Counting the levels of NeF¹⁸⁺ under −8 at R = 3

An electron in ℝ³ has H = −½Δ − 10/r_A − 9/r_B in atomic units, with A and B fixed 3 apart. How many states, not counting spin, lie below E = −8?

Intervals for energies are rounded outwards (lower ends down, upper ends up). The percentage comes from the printed numbers.

The united atom, of charge 19, has n < 19/4 there, or 1 + 4 + 9 + 16 = 30 states. Separate atoms, each shifted by the other charge over R, have 1 + 4 + 9 = 14 on A under −5 and 1 + 4 = 5 on B under −14/3. The classical phase space holds 19.5. None of this is a proof.

With ξ = (r_A+r_B)/3, η = (r_B−r_A)/3 and axial angular momentum ±m, 2r_Ar_B(H + 8) splits into
X = −∂(ξ²−1)∂ + m²/(ξ²−1) + 36(ξ²−1) − 57ξ and Y = −∂(1−η²)∂ + m²/(1−η²) + 36(1−η²) − 3η.
Its positive prefactor keeps the number of negative directions, so each pair of eigenvalues with αᵢ + βⱼ < 0 is one level under −8, whose united-atom name has l = j+m and n = i+l+1. On Laguerre and Legendre series X and Y are diagonal plus squares. Dropping all squares gives αᵢ ≥ 12(2i+m+1) − m²/4 − 74.8125 and βⱼ ≥ l(l+1) − 3. Keeping the squares among the first N and L coefficients raises these floors, and setting the other coefficients to zero gives ceilings. That brackets the number of levels at each m:
N | L | m=0 | m=1 | m=2 | m≥3 | states | time
0 | 0 | 0–18 | 0–13 | 0–7 | 0–4 | 0–66 | 1 ms
2 | 3 | 5–16 | 3–9 | 1–4 | 0–1 | 13–44 | 8 ms
3 | 5 | 8–13 | 4–6 | 1–2 | 0 | 18–29 | 10 ms
4 | 7 | 8–10 | 5 | 1 | 0 | 20–22 | 10 ms
5 | 9 | 9 | 5 | 1 | 0 | 21 | 10 ms

Here are the eigenvalues, each certified to a unit in its last place, and the last β with which each α has a negative sum. All of them grow with m, so the first empty m ends the list.
m = 0: α = −49.51, −30.81, −7.46, …; β = 8.22, 13.67, 27.90, 31.89, 40.70, 49.29, 60.94, …. −49.51 pairs up to 49.29 (1sσ to 6hσ); −30.81 pairs up to 27.90 (2sσ to 4dσ).
m = 1: α = −41.5, −20.2, 5.1, …; β = 19.4, 24.2, 35.4, 40.2, 49.9, …. −41.5 pairs up to 40.2 (2pπ to 5gπ); −20.2 pairs up to 19.4 (3pπ).
m = 2: α = −33.1, −9.5, …; β = 30.3, 34.4, …. −33.1 pairs up to 30.3 (3dδ).
m = 3: α = −24.4, …; β = 40.9, …. No sum is negative.
That makes exactly 9 + 2×(5 + 1) = 21 states.

Compared with the united atom, 5gπ, 5gσ and 6hσ have sunk below −8 while 3sσ, 4sσ, 4pσ, 4pπ, 4dπ, 4dδ, 4fδ and 4fφ have risen above −8. The last level in is 6hσ, in [−8.058, −8.057], and the first out is 3sσ, in [−7.874, −7.873]. Phase space was 7.1% too low.

At R = 1.5, X's last terms become 9(ξ²−1) − 28.5ξ, and Y's 9(1−η²) − 1.5η.
m = 0: α = −28.3, −20.4, −8.4, 6.6, …; β = 3.7, 6.1, 11.2, 16.6, 24.6, 34.6, …. −28.3 pairs up to 24.6 (1sσ to 5gσ); −20.4 pairs up to 16.6 (2sσ to 5fσ); −8.4 pairs up to 6.1 (3sσ, 4pσ).
m = 1: α = −26.2, −15.5, −1.8, …; β = 8.4, 11.1, 17.0, 24.8, 34.7, …. −26.2 pairs up to 24.8 (2pπ to 5gπ); −15.5 pairs up to 11.1 (3pπ, 4dπ).
m = 2: α = −23.4, −10.6, …; β = 13.4, 17.9, 25.4, …. −23.4 pairs up to 17.9 (3dδ, 4fδ).
m = 3: α = −20.3, −5.8, …; β = 19.9, 26.4, …. −20.3 pairs up to 19.9 (4fφ).
m = 4: α = −16.9, …; β = 28.1, …. No sum is negative.
That makes exactly 11 + 2×(6 + 2 + 1) = 29 states. From R = 3, the list gains 3sσ, 4fφ, 4fδ, 4dπ, 4pσ and 5fσ but loses 6hσ.

At R = 6, X's last terms become 144(ξ²−1) − 114ξ, and Y's 144(1−η²) − 6η.
m = 0: α = −94.1, −51.6, −4.6, …; β = 17.2, 28.7, 61.5, 71.8, 100.6, …. −94.1 pairs up to 71.8 (1sσ to 4fσ); −51.6 pairs up to 28.7 (2sσ, 3pσ).
m = 1: α = −74.0, −29.1, …; β = 40.4, 51.4, 82.3, …. −74.0 pairs up to 51.4 (2pπ, 3dπ).
m = 2: α = −53.7, …; β = 63.6, …. No sum is negative.
That makes exactly 6 + 2×(2) = 10 states. From R = 3, the list loses 3dδ, 3pπ, 4fπ, 4dσ, 5gπ, 5gσ and 6hσ.